Bounds on the magnetization of the site-dependent Hubbard model on a chain with pentagons and four sites per cell at n = 1

Spin-½ electrons move on an infinite one-dimensional lattice with sites A, B, C and D in each cell. Each cell's bonds, with the far end's cell offset in brackets, are of four types:
  α: A–B, C–B(1)
  β: A–D, C–D
  γ: A–C(1)
  δ: B–B(1)
Coordination numbers are 3 for A and C, 4 for B, and 2 for D.

  H = −Σ_bonds t T_ij + Σ_sites U d_i,

with T_ij = Σ_σ (c†_iσ c_jσ + h.c.), n_i = n_i↑ + n_i↓ and d_i = n_i↑ n_i↓. Here t = 1; U = −4 on A and C; U = 12 on B and D. There is n = 1 electron per site. Let m be twice the total Sᶻ per site, and e(m) the lowest energy per site at that m. How large can m be in a ground state, with and without a field term −b m?

Bounds are rounded outwards (lower ones down, upper ones up), the lines' intercepts down and trial values Φ up. Percentages come from the printed numbers, and the percentage of saturation is rounded up.

Lower bounds come from Anderson's argument. In a symmetry-averaged state equivalent terms have equal means, so one cell of H − μ Σ n_i − 2bSᶻ has the same mean as any cluster operator h with the same total coefficient for each type of term. That mean is at least the lowest level of h over all particle numbers, or the sum of these if several clusters share h. The equivalent sites are A ~ C. The coefficients are optimized on the sites A0 B0 D0 B1 (I) and A0 C0 D0 C1 (II), and then on A0 B0 C0 D0 B1 C1 B2, there with T_ij and S_i·S_j allowed on further pairs (S_i the spin at i), in 3 s a point. Sites are named by position, so B1 is site B of cell 1. Upper bounds are from matrix-product states of bond dimension up to 56. The gap between the two is given relative to the energy 0.455 that the lowest trial state gains over uncorrelated sites, filled at random so as to minimize just the on-site terms. These have energy −2.000.

At m = 1/4, with sites numbered from 1 as listed, the coefficients on four sites, at μ = −1.02 and b = 1.75, round to
  h on I = −2 T_12 − 1.19 T_13 − T_24 − 5.29 d_1 + 10.24 d_2 + 1.76 d_4 + 7.47 d_3 + 2.16 n_1 + 0.71 n_2 + 0.31 n_4 + 0.68 n_3 − 5.96 Sᶻ_1 − 3.04 Sᶻ_2 − 0.46 Sᶻ_4 − 2.7 Sᶻ_3.
  h on II = −0.58 T_13 − 0.23 T_23 − T_14 − 1.81 d_1 − 0.17 d_2 − 0.73 d_4 + 4.53 d_3 + 0.02 n_1 + 0.09 n_2 − 0.23 n_4 + 0.34 n_3 − 1.09 Sᶻ_1 − 0.03 Sᶻ_2 + 0.08 Sᶻ_4 − 0.8 Sᶻ_3.
With 0, 1, 2, … electrons the lowest levels are about 0.00, −3.24, −4.198, −4.194, −4.190, −2.99, −0.61, 9.02, 21.90 on I; 0.00, −1.52, −3.20, −3.467, −3.463, −3.462, −3.461, −3.07, 2.26 on II. The proved minima give e ≥ [−4.1984 − 3.4666 − 1.02 × 4 + 1.75]/4 ≥ −2.499. A separate certificate, not shown, has less rounded coefficients, and its own minima over all particle numbers give −2.497.

At m = 5/6, the coefficients on four sites, at μ = −1.01 and b = 4.24, round to
  h on I = −2 T_12 − 0.98 T_13 − T_24 − 3.16 d_1 + 10.98 d_2 + 1.02 d_4 + 5.9 d_3 − 0.15 n_1 + 1.52 n_2 − 0.51 n_4 + 0.5 n_3 − 7.38 Sᶻ_1 − 7.5 Sᶻ_2 − 0.98 Sᶻ_4 − 4.18 Sᶻ_3.
  h on II = −0.17 T_13 − 0.85 T_23 − T_14 − 1.36 d_1 − 2.07 d_2 − 1.41 d_4 + 6.1 d_3 + 0.64 n_1 + 0.82 n_2 + 0.71 n_4 + 0.51 n_3 − 3.48 Sᶻ_1 − 2.69 Sᶻ_2 − 3.41 Sᶻ_4 − 4.3 Sᶻ_3.
The levels are about 0.00, −5.43, −7.51, −8.662, −8.660, −8.656, −7.70, 0.90, 17.46 on I; 0.00, −2.19, −4.15, −4.264, −4.260, −4.260, −4.237, −2.23, 6.62 on II. The proved minima give e ≥ [−8.6625 − 4.2643 − 1.01 × 4 + 4.24 × 10/3]/4 ≥ −0.709. A separate certificate with less rounded coefficients gives −0.708.

The table's other lower bounds, including all those on 7 sites, come from separate certificates that are not shown. Unless stated otherwise, what follows uses the better lower bound in each row. Full polarization is m = 1. Each certificate holds at every m, as a line of slope b below e(m).
m | lower bound, 4 sites | lower bound, 7 sites | upper bound | gap | the better bound's line
0 | −2.671 | −2.511 | −2.455 | 12% | −2.511
1/4 | −2.497 | −2.286 | −2.178 | 24% | −2.718 + 1.727m
1/2 | −1.942 | −1.800 | −1.715 | 19% | −2.982 + 2.364m
2/3 | −1.397 | −1.293 | −1.230 | 14% | −3.657 + 3.545m
3/4 | −1.059 | −0.985 | −0.949 | 7.9% | −3.841 + 3.808m
5/6 | −0.708 | −0.659 | −0.646 | 2.9% | −3.949 + 3.948m
The fully polarized state is a single product state, with e(1) = 0 exactly.

Without a field, no line may lie above a trial energy at the ground state's m. Here the state with m = 0 reaches −2.455, so m ≤ (−2.455 + 2.718)/1.727 ≤ 0.16. That is 16% of saturation at most. By convexity and spin reversal e(0) is the minimum, so full polarization costs at least 0.000 + 2.455 = 2.455 and at most 0.000 + 2.511 = 2.511 per site. To beat the state with m = 5/6, saturation needs b ≥ (0.000 + 0.646)/(1/6) ≥ 3.876.

In a field, m minimizes e − bm. A line a + sm and a trial value Φ of e − bm then require a + (s − b)m ≤ Φ.
  At b = 0.8 the state with m = 0 reaches −2.455, so m ≤ (−2.455 + 2.718)/(1.727 − 0.8) ≤ 0.29.
  At b = 1.6 the state with m = 1/4 reaches −2.578, so m ≥ (−2.578 + 2.511)/(0 − 1.6) ≥ 0.04 and m ≤ (−2.578 + 2.982)/(2.364 − 1.6) ≤ 0.53.
  At b = 2.4 the state with m = 1/2 reaches −2.915, so m ≥ (−2.915 + 2.718)/(1.727 − 2.4) ≥ 0.29 and m ≤ (−2.915 + 3.657)/(3.545 − 2.4) ≤ 0.65.
  At b = 3.2 the state with m = 2/3 reaches −3.363, so m ≥ (−3.363 + 2.982)/(2.364 − 3.2) ≥ 0.45 and m ≤ (−3.363 + 3.949)/(3.948 − 3.2) ≤ 0.79.

Convexity also brackets the field that holds a given m between chords:
  m = 1/4: b ≥ (−2.286 + 2.455)/0.25 ≥ 0.67 and b ≤ (−1.715 + 2.286)/0.25 ≤ 2.29
  m = 1/2: b ≥ (−1.800 + 2.178)/0.25 ≥ 1.51 and b ≤ (−0.949 + 1.800)/0.25 ≤ 3.41
  m = 2/3: b ≥ (−1.293 + 1.715)/(1/6) ≥ 2.53 and b ≤ (0.000 + 1.293)/(1/3) ≤ 3.88
  m = 3/4: b ≥ (−0.985 + 1.230)/(1/12) ≥ 2.94 and b ≤ (0.000 + 0.985)/0.25 ≤ 3.94
  m = 5/6: b ≥ (−0.659 + 0.949)/(1/12) ≥ 3.48 and b ≤ (0.000 + 0.659)/(1/6) ≤ 3.96